Three charges, L = 1 with even parity: finding a lower bound with a short, complete proof

Particles 1 and 2 move with masses 1 and 2 and charges −1 and −1, around a fixed particle 3 of charge 2. The distances of 1 and 2 from 3 are a and b, and from each other u. Throughout, ∇² stands for Σ∇ᵢ²/mᵢ and ∇f·∇g for Σ∇ᵢf·∇ᵢg/mᵢ, summed over the moving particles. E is the lowest level with orbital angular momentum 1 and even parity. In units with ħ = 1, in which the Coulomb energy of unit charges at unit distance is 1,
  H = −∇²/2 + V, with V = −2/a − 2/b + 1/u.
A large variational calculation gives a computed E, which guides the searches but is not used in the proofs. The task is to prove a lower bound without a basis set, and to find an upper bound.

The configurations are |a − b| ≤ u ≤ a + b. The cosines of the triangle's angles at 1, 2 and 3 are c₁ = (a² + u² − b²)/(2au), c₂ = (b² + u² − a²)/(2bu) and c = (a² + b² − u²)/(2ab). The Cartesian coordinates x₁, y₁, x₂, y₂ are measured from 3. The lowest state with angular momentum 0 about the z axis is unique and has no nodes beyond those that its symmetry forces, so it is χ times a function of a, b and u, where χ = x₁y₂ − y₁x₂. As ∇²χ = 0, ∇²(χf) = χΔf, where Δf = ∇²f + 2∇χ·∇f/χ. Then
  |∇a|² = 1, |∇b|² = 1/2, |∇u|² = 3/2, ∇a·∇b = 0, ∇a·∇u = c₁, ∇b·∇u = c₂/2, Δa = 4/a, Δb = 2/b, Δu = 6/u.

The local energy of φ = χ exp(−S) is
  W = Hφ/φ = V + ΔS/2 − |∇S|²/2.
For any state ψ of this form, integration by parts gives ⟨ψ|H − W|ψ⟩ = ∫|∇ψ − ψ∇φ/φ|²/2 ≥ 0, so E ≥ inf W (Barta's inequality). Here S must be finite inside the region. It may have cusps, but no kink across a surface, which would add a delta function to W. To be checked by hand, the proof must be short, so allow at most 30 terms in the numerator of W minus a constant, as one fraction in a, b and u. Limits are for ε → 0⁺. Proved bounds are rounded outwards.

A beam search adds simple terms to S one at a time, within that limit, with constants sized from the variational calculation. At each step it keeps up to three forms of S, judged by their gap to the computed E and the length of the numerator, and in all it tries about 40. The steps below retrace the winning form, and show in hindsight that all but the last fall short of the final bound. Each new term is compared with others that are picked afterwards, from those that do clearly worse, or from the best few of those that are too long for the search.

Start with S = αa + βb, for which
  W = 2(α − 1)/a + (β − 2)/b + 1/u − α²/2 − β²/4.
A search over simple configurations finds a few that bound inf W from above.
  At a = 1, b = ε, u = 1 + ε (particle 2 at 3, in line on opposite sides of 3), εW tends to C₁ = β − 2, which must not be negative.
  At a = ε, b = 1, u = 1 + ε (particle 1 at 3, in line on opposite sides of 3), εW tends to C₂ = 2α − 2, which must not be negative.
  At a = 1/ε, b = 1/ε, u = 2/ε (both far away, in line on opposite sides of 3), W tends to W₁ = −α²/2 − β²/4.
So inf W ≤ W₁ + C₁ + C₂/2 = −α²/2 − β²/4 + α + β − 3 = −3/2 − (α − 1)²/2 − (β − 2)²/4. Whatever the coefficients, that is at most −1.5.

Some candidates for a term γf, with all the coefficients optimized (computed):
  f | terms in the numerator | best γ | inf W
  (a − b)²/(3 + a + b) | 40 | no gain (meaning under about 1% of what is left to gain)
  ab/(a + b) | 16 | 0.23 | −1.32
  ab/(3 + a + b)² | 70 | no gain
The winning form has f = ab/(a + b), for which Δf = 2a/(b(a + b)) + 4b/(a(a + b)) − 3a/(a + b)² − 6b/(a + b)² + 3ab/(a + b)³, so that S = αa + βb + γab/(a + b).
The optimum has α ≈ 0.802, β ≈ 1.77 and γ ≈ 0.230. To leave room to round the coefficients, aim for E ≥ −1.34.

Round the coefficients to fractions one at a time, optimizing the rest again. Repeat with larger denominators, and keep the shortest proof found. With S = 41a/50 + 44b/25 + 6ab/(25(a + b)),
  ∂S/∂a = 41/50 + 6b/(25(a + b)) − 6ab/(25(a + b)²) = (41a² + 82ab + 53b²)/(50(a + b)²)
  ∂S/∂b = 44/25 + 6a/(25(a + b)) − 6ab/(25(a + b)²) = 2(25a² + 44ab + 22b²)/(25(a + b)²)
  ∂S/∂u = 0
  ΔS = 2(50a⁴ + 176a³b + 255a²b² + 173ab³ + 53b⁴)/(25ab(a + b)³)
Multiply W + 1.34 by D = 5000abu(a + b)⁴, which is positive, one part at a time:
  D(V + 1.34) = 5000a⁵b − 10000a⁵u + 20000a⁴b² − 50000a⁴bu + 30000a³b³ − 100000a³b²u + 20000a²b⁴ − 100000a²b³u + 5000ab⁵ − 50000ab⁴u − 10000b⁵u + 6700a⁵bu + 26800a⁴b²u + 40200a³b³u + 26800a²b⁴u + 6700ab⁵u
  DΔS/2 = 10000a⁵u + 45200a⁴bu + 86200a³b²u + 85600a²b³u + 45200ab⁴u + 10600b⁵u
  D|∇S|²/2 = abu(41a² + 82ab + 53b²)² + 8abu(25a² + 44ab + 22b²)²
    = 6681a⁵bu + 24324a⁴b²u + 35358a³b³u + 24180a²b⁴u + 6681ab⁵u
  N = D(W + 1.34) = 5000a⁵b + 20000a⁴b² − 4800a⁴bu + 30000a³b³ − 13800a³b²u + 20000a²b⁴ − 14400a²b³u + 5000ab⁵ − 4800ab⁴u + 600b⁵u + 19a⁵bu + 2476a⁴b²u + 4842a³b³u + 2620a²b⁴u + 19ab⁵u
Take out factors that can't be negative in any configuration:
  N = 600ab(8a³ + 23a²b + 24ab² + 8b³)(a + b − u) + 200a⁵b + 1400a⁴b² + 1800a³b³ + 800a²b⁴ + 200ab⁵ + 600b⁵u + 19a⁵bu + 2476a⁴b²u + 4842a³b³u + 2620a²b⁴u + 19ab⁵u
In the final forms, every term is a product of squares and of factors that are nonnegative in the allowed ranges, so W ≥ −1.34 everywhere, and E ≥ −1.34.

For an upper bound, try ψ = χP exp(−S), with S = αa + βb + γu and P a polynomial. With the parameters optimized (computed), a constant polynomial gives −1.144. Add up to three more terms, one at a time, for as long as each closes at least 5% of the gap to the computed E and leaves the working short.
For the first of them, eight candidates are tried. The best, and a few of those that do clearly worse, would give:
  ab: −1.1446
  a: −1.1444
  u: −1.1445
  (a − b)²: −1.1454
  bu: −1.1445
Keep (a − b)².
The other seven are tried for the next term, and are listed in the same way:
  u: −1.1459
  bu: −1.1457
  b: −1.1455
  au: −1.1455
  ab: −1.1455
Keep u.
The other six are tried for the next term, and are listed in the same way:
  bu: −1.1459
  u²: −1.1459
  a: −1.1460
Keep a.

Take S = 7a/10 + 17b/9 + u/16 and P = 58 + 2(a − b)² + 15u − 9a. By the variational principle E ≤ ⟨WP² + |∇P|²/2⟩/⟨P²⟩, where ⟨X⟩ is the mean of X with weight |χ|² exp(−2S). Here
  W = V + ΔS/2 − |∇S|²/2 = −3/(5a) − 1/(9b) + 19/(16u) − 2363707/2073600 − 7c₁/160 − 17c₂/288
  P² = 3364 − 1044a + 1740u + 313a² − 464ab − 270au + 232b² + 225u² − 36a³ + 72a²b + 60a²u − 36ab² − 120abu + 60b²u + 4a⁴ − 16a³b + 24a²b² − 16ab³ + 4b⁴
  |∇P|²/2 = 837/4 − 36a + 36b − 135c₁ + 12a² − 24ab + 60ac₁ − 30ac₂ + 12b² − 60bc₁ + 30bc₂
Put a = q + v, b = q + w and u = v + w. The volume element times |χ|² is proportional to qvw(q + v)(q + v + w)(q + w)(v + w), with q from 0 to ∞, v from 0 to ∞ and w from 0 to ∞. Every integrand is then a polynomial times an exponential, and ∫qⁿ exp(−kq) = n!/kⁿ⁺¹.
With the exact means, ⟨P²⟩ ≈ 9570.03 and ⟨WP² + |∇P|²/2⟩ ≈ −10967.4, which proves E ≤ −1.146.

Together, −1.34 ≤ E ≤ −1.146, a window of 0.194. The continuum for this symmetry starts at −1 (the symmetry rules out s orbitals), so the state is bound.